20 + 10 unequal charges on the sphere S² with the Riesz repulsion 1/r²

30 classical particles lie on the unit sphere in ℝ³: 20 of kind A with charge q = 1 and 10 of kind B with charge q = 10. A pair at chord distance r has the energy qq′ times 1/r². Enclose the lowest total energy E₀.

Bounds are rounded outwards (lower ones down, upper ones up). Unless stated otherwise, gaps come from the printed bounds, and shares of the gap are rounded so that they add up.

With t = x·y = 1 − r²/2, two unit charges have f(t) = 1/(2 − 2t). The zonal polynomials of S² are P₁ = t, P₂ = (3t² − 1)/2, P₃ = (5t³ − 3t)/2, P₄ = (35t⁴ − 30t² + 3)/8, … By the addition theorem, Σ_ij z_i z_j P_k(t_ij) ≥ 0 for any weights z.

First take z = q. Then any h = Σ c_k P_k ≤ f with c₁, c₂, … ≥ 0 gives E₀ ≥ [14400c₀ − 1020h(1)]/2, as Σq = 120 and Σq² = 1020. That is the Delsarte–Yudin problem for M = 240/17 ≈ 14.118 equal particles. If their low multipoles vanished, a particle's partners would have Σ t^j = M⟨t^j⟩ − 1, with the uniform average ⟨t^j⟩, that is −1, 3.7059, −1, 1.8235, −1, 1.0168, … The best h of degree m touches f at the nodes t of their Gauss or Radau rule, with weights w, and proves 510 Σ w f. The table uses the unrounded t and w.
m | t (w) | f(t) | lower bound
1 | −0.076 (13.12) | 0.4646 | 3108
2 | −1 (3.21), 0.223 (9.91) | 0.2500, 0.6438 | 3661
3 | −0.625 (6.28), 0.428 (6.84) | 0.3076, 0.8736 | 4032
4 | −1 (1.31), −0.398 (6.24), 0.502 (5.57) | 0.2500, 0.3576, 1.005 | 4157
5 | −0.854 (2.65), −0.260 (5.41), 0.528 (5.06) | 0.2698, 0.3967, 1.059 | 4190

A single h touches f at the same t for all pairs, whatever their charges. Instead give pairs of the kinds a and b their own h_ab = c_ab + Σ G_k[a, b] P_k ≤ f. If the matrices G_k are positive semidefinite, each multipole term T_k = ½ Σ_ij q_i q_j G_k[a_i, a_j] P_k(t_ij) is nonnegative, and E is a constant plus Σ_pairs qq′(f − h_ab) + Σ T_k. A certificate of degree 4, checked in interval arithmetic, is
h_AA = 0.8085 + 1.399 P₁ + 1.266 P₂ + 1.054 P₃ + 0.627 P₄
h_AB = 0.8211 + 1.13 P₁ + 0.88 P₂ + 0.542 P₃ + 0.22 P₄
h_BB = 0.7619 + 0.913 P₁ + 0.612 P₂ + 0.289 P₃ + 0.078 P₄
The G_k pass an exact positivity test, with determinants 0.00039, 0.00039, 0.011, 0.00051. The constant is qq′c_ab for each pair, less ½q² Σ_k G_k[a, a] for each particle:
E₀ ≥ 190 × 0.8085 + 2000 × 0.8211 + 4500 × 0.7619 − 10 × 4.346 − 500 × 1.892 = 4234.905.

Semidefinite programs give the best certificates. The middle columns are the dual optimum's nearest shell with at least 0.05 partners, as t (partners), and are uncertified.
degree | A around A | A around B | B around B | lower bound | seconds
1 | 0.052 (19) | −0.023 (20) | −0.105 (9) | 3113 | 0.07
2 | 0.401 (15.88) | 0.298 (14.64) | 0.179 (6.89) | 3677 | 0.09
4 | 0.756 (11.28) | 0.613 (6.73) | 0.423 (4.36) | 4238 | 0.2
6 | 0.863 (5.52) | 0.685 (5.83) | 0.43 (4.1) | 4359.6 | 0.2
9 | 0.894 (1.76) | 0.729 (6.21) | 0.426 (3.42) | 4403.0 | 0.3
15 | 0.892 (1.27) | 0.744 (5.92) | 0.453 (2.48) | 4415.97 | 0.6
24 | 0.892 (1.26) | 0.744 (5.91) | 0.451 (2.52) | 4415.99 | 1.2

The best of 800 numerical descents (point group C2) has its nearest pairs in these ranges (up to four in a row).
pairs | t (partners) | energy of all such pairs
A around A | 0.91 to 0.82 (1.7), 0.66 to 0.48 (2.7), 0.38 to 0.09 (5.8), 0.03 (0.2) | 173.80
A around B | 0.78 to 0.73 (5.4), 0.5 to 0.34 (1.6), 0.27 to 0.22 (0.6), 0.07 to −0.54 (9.2) | 1725.47
B around B | 0.47 to 0.41 (2.6), 0.28 to 0.15 (2.2), −0.31 to −0.36 (0.8), −0.46 (0.4) | 2523.65
So 4415.99 ≤ E₀ ≤ 4422.92. Relative to the upper bound, the gap is 5.3% with a single h of degree 5, and with matrices 30% at degree 1, 17% at 2, 4.2% at 4, 1.4% at 6, 0.45% at 9, 0.16% at 15 and 0.16% at 24.

From unrounded values, the last gap comes from f − h on AB pairs (18%), T₁ (12%), T₂ (10%), T₁₀ (9%) and other terms, each no larger (51% in all). In the degree-24 certificate, the top eigenvectors of G₁, G₂, …, times the charges, weight a B 6.77, 5.42, 4.06, 2.75, 1.53, 0.45, −0.47, −1.14 times as much as an A, against the charge ratio 10.